Slowest relaxation of collisions that conserve two charges

N particles react by
A + C ⇌ 2B, k = 9 forward, 1 back
A + E ⇌ B + D, k = 1 forward, 1 back
A + F ⇌ B + E, k = 3 forward, 1 back
A + F ⇌ C + D, k = 2 forward, 6 back
B + E ⇌ C + D, k = 1 forward, 9 back
B + F ⇌ C + E, k = 1 forward, 3 back
D + F ⇌ 2E, k = 3 forward, 1 back
at rates k·nn′/N, or k·n(n − 1)/N for like reactants. Bound the master equation's least nonzero decay rate Δ, over all compositions, as N → ∞.

All bounds are rounded outwards (lower ones down, upper ones up). The percentage width comes from the printed bounds.

Write dp/dt = −Hp/N. Detailed balance holds at A:B:C:D:E:F = 1:3:1:1:3:3, so H is similar to a sum of positive terms hᵢⱼ, one for each pair of particles. It conserves n(B) + 2n(C) − 2n(D) − n(E) and n(B) + 2n(C) − n(D) + n(F). Two particles: H = [[9,−2], [−9,2]] on AC,BB; H = [[1,−1], [−1,1]] on AE,BD; H = [[5,−1,−6], [−3,2,−9], [−2,−1,15]] on AF,BE,CD; H = [[1,−3], [−1,3]] on BF,CE; H = [[3,−2], [−3,2]] on DF,EE; and H = 0 on any other pair. So a pair term has norm at most 16.478.

Upper bounds. The fractions obey a′ = −9ac − ae − 5af + b² + bd + be + 6cd, b′ = 18ac + ae + 3af − 2b² − bd − 2be − bf + 9cd + 3ce, c′ = −9ac + 2af + b² + be + bf − 15cd − 3ce, d′ = ae + 2af − bd + be − 15cd − 3df + e², e′ = −ae + 3af + bd − 2be + bf + 9cd − 3ce + 6df − 2e², f′ = −5af + be − bf + 6cd + 3ce − 3df + e². Near an equilibrium, linear observables are eigenfunctions up to an error of order 1/√N, so each nonzero eigenvalue x of the linearized dynamics is at least Δ. Among the species present, its matrix is minus the Jacobian. For absent species it is instead minus the rate matrix of one such particle in that background, which counts as lost when a reaction leaves two of them. A search for equilibria with low x gave these examples. By composition A:B:C:D:E:F,
1:0:0:0:0:0 has [[0,0,0,0,0,0], [0,0,0,0,0,0], [0,0,9,0,0,0], [0,0,0,0,0,0], [0,0,0,0,1,0], [0,0,0,0,0,5]], x³(x − 1)(x − 5)(x − 9) = 0, so Δ ≤ 1.
0:0:0:1:0:0 has [[0,0,0,0,0,0], [0,1,0,0,0,0], [0,0,15,0,0,0], [0,0,0,0,0,0], [0,0,0,0,0,0], [0,0,0,0,0,3]], x³(x − 1)(x − 3)(x − 15) = 0, so Δ ≤ 1.
0:0:0:0:0:1 has [[5,0,0,0,0,0], [0,1,0,0,0,0], [0,0,0,0,0,0], [0,0,0,3,0,0], [0,0,0,0,0,0], [0,0,0,0,0,0]], x³(x − 1)(x − 3)(x − 5) = 0, so Δ ≤ 1.
1:0:0:1:0:0 has [[0,0,0,0,0,0], [0,1,0,0,−1,0], [0,0,24,0,0,−2], [0,0,0,0,0,0], [0,−1,0,0,1,0], [0,0,−6,0,0,8]]/2, x³(x − 1)(x² − 16x + 45) = 0, so Δ ≤ 1.
0:0:1:0:0:18 has [[99,0,0,−6,0,0], [0,18,0,0,−3,0], [0,0,0,0,0,0], [−36,0,0,69,0,0], [0,−18,0,0,3,0], [0,0,0,0,0,0]]/19, x³(19x − 21)(19x − 63)(19x − 105) = 0, so Δ ≤ 21/19.
64:24:1:1024:384:48 has [[633,−1456,−5568,−30,40,320], [−546,1936,−11520,15,−19,−168], [−87,−480,17088,15,−21,−152], [−480,640,15360,183,−856,2944], [240,−304,−8064,−321,1651,−6360], [240,−336,−7296,138,−795,3416]]/1545, so Δ ≤ 1.470.

Lower bounds. H² sums products of pair terms that coincide (≥ 0), share one particle (T) or are disjoint (R ≥ 0). If T + tR ≥ κH for n particles and some fixed t, averaging over the n-subsets of N particles gives T + tR(n − 3)/(N − 3) ≥ κH(N − 2)/(n − 2). For large N the left side is at most H², so Δ ≥ κ/(n − 2). For n = 3, κ is the least generalized eigenvalue away from the zero mode. On the classes of connected states on which H acts, leaving out repeated spectra:
AAC,ABB: H = [[18,−2], [−18,2]], T = [[162,−18], [−162,18]], κ = 9
AAE,ABD: H = [[2,−1], [−2,1]], T = [[2,−1], [−2,1]], κ = 1
AAF,ABE,ACD,BBD: H = [[10,−1,−6,0], [−6,3,−9,−2], [−4,−1,24,−2], [0,−1,−9,4]], T = [[50,−6,−84,14], [−36,8,−54,8], [−56,−6,282,−32], [42,4,−144,10]], 19κ³ − 275κ² + 342κ + 2124 = 0, κ = −2.110
ABC,BBB: H = [[9,−6], [−9,6]], T = [[36,−24], [−36,24]], κ = 4
ABF,ACE,BBE,BCD: H = [[6,−3,−2,−6], [−1,13,−2,−1], [−3,−9,6,−9], [−2,−1,−2,16]], T = [[13,−21,−4,0], [−7,78,−12,−3], [−6,−54,24,−36], [0,−3,−8,39]], 38κ³ − 420κ² + 1359κ − 1248 = 0, κ = 1.578
ACF,BBF,BCE,CCD: H = [[14,−2,−1,−12], [−9,4,−3,0], [−3,−2,5,−18], [−2,0,−1,30]], T = [[102,−12,0,−288], [−54,10,−6,162], [0,−4,24,−324], [−48,6,−18,450]], 29κ³ − 653κ² + 3306κ − 3240 = 0, κ = 1.290
ADF,AEE,BDE,CDD: H = [[8,−2,−1,−12], [−3,4,−1,0], [−3,−2,3,−18], [−2,0,−1,30]], T = [[42,−12,4,−216], [−18,10,−2,54], [12,−4,14,−288], [−36,6,−16,450]], 19κ³ − 381κ² + 1482κ − 1308 = 0, κ = 1.272
AEF,BDF,BEE,CDE: H = [[6,−1,−2,−6], [−1,5,−2,−3], [−3,−3,6,−9], [−2,−1,−2,18]], T = [[13,3,−8,−12], [3,14,−4,−33], [−12,−6,24,−54], [−4,−11,−12,99]], 16κ³ − 174κ² + 545κ − 464 = 0, κ = 1.388
AFF,BEF,CDF,CEE: H = [[10,−1,−6,0], [−6,3,−9,−6], [−4,−1,18,−2], [0,−1,−3,8]], T = [[50,−6,−48,18], [−36,10,0,−24], [−32,0,102,−36], [18,−4,−54,42]], 33κ³ − 467κ² + 1894κ − 2268 = 0, κ = 2.233
BCF,CCE: H = [[1,−6], [−1,6]], T = [[3,−18], [−3,18]], κ = 3
That proves nothing.
For n = 4, t = 1, κ is the least generalized eigenvalue away from the zero mode. On the worst classes of connected states on which H acts, leaving out repeated spectra:
AAAF,AABE,AACD,ABBD: H = [[15,−1,−6,0], [−9,4,−9,−2], [−6,−1,33,−2], [0,−2,−18,4]], T + R = [[150,−12,−168,14], [−108,18,−108,6], [−168,−12,726,−50], [126,6,−450,30]], 8κ³ − 245κ² + 1432κ + 732 = 0, κ = −0.4724
AABF,AACE,ABBE,ABCD,BBBD: H = [[11,−3,−2,−6,0], [−1,23,−2,−1,0], [−6,−18,7,−9,−3], [−4,−2,−2,25,−6], [0,0,−1,−9,9]], T + R = [[76,−42,−16,−84,42], [−14,356,−34,−22,12], [−48,−306,62,−72,12], [−56,−44,−16,376,−132], [42,36,4,−198,66]], 346κ⁴ − 13155κ³ + 154306κ² − 489846κ − 487328 = 0, κ = −0.7866
AADF,AAEE,ABDE,ACDD,BBDD: H = [[13,−2,−1,−12,0], [−3,6,−1,0,0], [−6,−4,4,−18,−4], [−4,0,−1,39,−2], [0,0,−1,−9,6]], T + R = [[134,−24,−2,−384,28], [−36,28,−5,54,4], [−12,−20,28,−396,4], [−128,12,−22,1014,−64], [42,4,1,−288,28]], 32κ⁴ − 1264κ³ + 12519κ² − 39576κ + 24660 = 0, κ = 0.8174
That proves nothing.

Lower bounds on Δ as n grows. Knabe's version uses only the n-particle gap ε and the pair term's norm, and the other columns are κ/(n − 2):
n | largest matrix | gap ε of H ≥ | Knabe (ε − 16.478)/(n − 2) | t = 0 | t = 1 | t = 100 | seconds
3 | 4 | 3 | none | fails (≈ −2.1) | fails (≈ −2.1) | fails (≈ −2.1) | 0.05
4 | 8 | 4 | none | fails (≈ −0.58) | fails (≈ −0.39) | fails (≈ −0.24) | 0.1
5 | 10 | 5 | none | 0.0924 | 0.178 | 0.362 | 0.3
7 | 20 | 7 | none | 0.664 | 0.692 | 0.773 | 0.7
10 | 47 | 10 | none | 0.923 | 0.932 | 0.940 | 2

So 0.940 ≤ Δ ≤ 1, a width of 6.0% of the upper bound. A worst state (uncertified) at n = 10, t = 100 has mean composition 78:12:≈0:2:8:<1%, against 100:0:0:0:0:0% for the nearest tied best equilibrium above.